Second-order bounds on the dipole moment μ_z of cyclobutanone

Cyclobutanone, C₄H₆O, has the SMILES O=C1CCC1, whose order numbers its heavy atoms. The conformer taken has these (x, y, z) in Å and their images under x → −x: O1 (0, 0, −2.36), C2 (0, 0.05, −1.16), C3 (−1.11, 0.06, −0.09), C4 (0, −0.17, 0.98), H on C3 (−1.88, −0.71, −0.21), H on C3 (−1.60, 1.03, −0.03), H on C4 (0, 0.54, 1.82), H on C4 (0, −1.18, 1.38). Ĥ is the Coulomb Hamiltonian of 8 electrons (30 more are frozen) in 8 orbitals: 12a′² 5a″² 13a′² 6a″² of Hartree–Fock (RHF) in cc-pVDZ, and the span of their 4 most occupied MP2 natural virtuals. Its rounded integrals define a finite-basis problem, not the continuum one. Energies are in Eh, with totals counted from E(RHF) = −229.813 Eh. The Fock levels are 12a′ −0.504 (32% on C4), 5a″ −0.485 (37% on C4), 13a′ −0.477 (35% on O1), 6a″ −0.393 (49% on O1), 14a′ 0.355 (60% on C2), 7a″ 0.533 (49% on C4), 15a′ 0.574 (42% on C4) and 8a″ 0.743. Percentages are uncertified weights of orbitals on atoms and, below, of vectors in excitations i → a of the RHF determinant (only the largest are listed).

ψ is the lowest of 900 ¹A′ states (in Cs), and A is the dipole moment μ_z, Σqz over all charges q, about the centre of nuclear charge (in D). Operators are projected on these states. Enclose ⟨A⟩ in ψ with a width quadratic in the error of the trial states φ: Ritz vectors in the Hartree–Fock determinant's Krylov spaces. A sharp floor under the second level may be used. Bounds are rounded outwards. Widths are taken from the printed bounds; other table entries, intermediate steps and diagnostics use unrounded values.

As exceptions, shares of the width and ratios quoted in the text come from the printed numbers. The bound s on the sine of φ's angle to ψ is rounded up.

The one-electron matrix of A has the rounded eigenvalues −6.73, −3.99, −3.4, −2.13, 0.22, 1.69, 6.27, 6.68, and the frozen electrons add 7.24. Filling the unrounded ones from either end with 4 pairs gives A₋ = −25.3 ≤ A ≤ A₊ = 37. The second ¹A′ level (90% 12a′ → 14a′), rounded down, is β = 0.517. A verified Cholesky factorization of Ĥ − β plus a rank-one term proves that only ψ lies below it (this step needs the whole matrix, and is not timed below). Let E and a be the means in φ, r = (Ĥ − E)φ, σ = ‖r‖ and f = (A − a)φ. By Temple and Eckart, the sine of φ's angle to ψ is at most s = σ/√(σ² + (β − E)²).

For x ⊥ φ, subtracting [Ĥ, |x⟩⟨φ| − |φ⟩⟨x|] from A leaves ⟨A⟩ unchanged since ψ is an eigenstate (the hypervirial theorem). In φ, the mean becomes a′ = a − 2⟨r, x⟩ and the spread ρ = ‖f − Kx‖, where K is Ĥ − E projected off φ. Splitting ψ along and across φ then puts ⟨A⟩ between a′ ∓ 2sρ + s²(A∓ − a′ ∓ 2σ‖x‖), and solving Kx ≈ f removes the term linear in s.

Krylov 4 has E = −0.0368 and σ = 0.01101, so s = 0.01101/√(0.01101² + 0.5538²) ≈ 0.0199. It has a = 3.2200, ‖f‖ = 5.214 and ⟨r, f⟩ = −0.00555. On f, K has mean 0.83316 and root mean square 0.84326, so the best multiple is x = (0.83316/0.84326²) f = 1.17 f, with ρ = 5.214×√(1 − (0.83316/0.84326)²) ≈ 0.805. With x minimizing ρ among m vectors f, Kf, …:
m | ms | ρ | ‖x‖ | a′ | 2sρ | lower | upper
0 | – | 5.21 | 0 | 3.2200 | 0.207 | 3.00 | 3.45
1 | 2 | 0.805 | 6.11 | 3.2330 | 0.0320 | 3.189 | 3.279
2 | 7 | 0.417 | 6.33 | 3.2357 | 0.0166 | 3.207 | 3.266
4 | 11 | 0.112 | 6.46 | 3.2375 | 0.00445 | 3.221 | 3.256
8 | 16 | 0.00876 | 6.48 | 3.2386 | 0.000348 | 3.226 | 3.253
16 | 22 | 4.30×10⁻⁵ | 6.48 | 3.2386 | 1.71×10⁻⁶ | 3.227 | 3.253

At m = 8 the bounds are 3.2386 − 0.000348 − 0.000395×(28.54 + 0.14) and 3.2386 + 0.000348 + 0.000395×(33.76 + 0.14). The two terms in ρ are then 2.6% of the width, against 92% at m = 0. The last x is 36% 13a′ → 14a′, 35% 5a″ → 7a″ and 18% 6a″ → 8a″, and its largest contributions to a′ − a are 0.033 (13a′ → 14a′), −0.013 (5a″ → 7a″) and −0.0048 (6a″ → 8a″).

Diagonalization gives 3.23881, from which these errors are counted. Each row uses the first m within 15% of its best width, and the last column divides its width by 0.0692, the distance from RHF's 3.1696 to the uncertified true 3.2388 (A₋ or A₊ marks a bound no better than that):
φ | dimension | σ | s | error of a | of the last a′ | width at m = 0 | m used | lower | upper | relative width
RHF | 1 | 0.241 | 0.423 | −0.069 | −0.013 | 22 | 2 | −4 | 11 | 220
Krylov 2 | 2 | 0.0555 | 0.101 | −0.042 | −0.0015 | 2.8 | 4 | 2.91 | 3.61 | 10
Krylov 4 | 4 | 0.0110 | 0.0199 | −0.019 | −0.00020 | 0.45 | 8 | 3.226 | 3.253 | 0.39
Krylov 6 | 6 | 0.00388 | 0.00701 | −0.0051 | −2.4×10⁻⁵ | 0.16 | 8 | 3.2372 | 3.2406 | 0.049
Krylov 8 | 8 | 0.000943 | 0.00171 | −0.00089 | −1.3×10⁻⁶ | 0.036 | 16 | 3.23873 | 3.23892 | 0.0027

From Krylov 2 to Krylov 8, s falls 59-fold, the plain width 78-fold and the corrected one 3700-fold. The RHF value, 3.169646, is first excluded by Krylov 4, and Krylov 8 proves that correlation in this space raises ⟨A⟩ by 0.06908 to 0.06928 D. ⟨A⟩ is positive, as Krylov 2 is the first to prove. Of the uncertified shift, 0.0692, changes of occupation (chiefly 5a″ −0.014, 13a′ −0.014, 6a″ −0.012, 14a′ +0.015 and 7a″ +0.013) supply 0.0399. The other 0.0293 is off-diagonal, A_pq times the density matrix, with its largest terms from 13a′–14a′ (2×2.26×0.0205 ≈ 0.093), 5a″–7a″ (2×2.27×(−0.00762) ≈ −0.035) and 6a″–8a″ (2×2.29×(−0.00493) ≈ −0.023).

Changing O1–C2 from 1.20 Å (moving its two sides rigidly), with new orbitals, Krylov 8 gives:
O1–C2 | RHF | range | s | m | ρ | a′ | lower | upper
1.00 Å | 1.477 | [−18.2, 26] | 0.0011 | 16 | 2.3×10⁻⁵ | 1.357981 | 1.357960 | 1.358008
1.40 Å | 4.554 | [−27.8, 44.8] | 0.011 | 8 | 0.026 | 4.4809 | 4.4771 | 4.4855
1.60 Å | 5.706 | [−36.3, 44.2] | 0.027 | 8 | 0.037 | 5.543 | 5.510 | 5.573
1.90 Å | 6.079 | [−38.7, 49.1] | 0.051 | 8 | 0.038 | 6.96 | 6.83 | 7.08

So ⟨A⟩ rises at each step from 1.00 Å to 1.90 Å.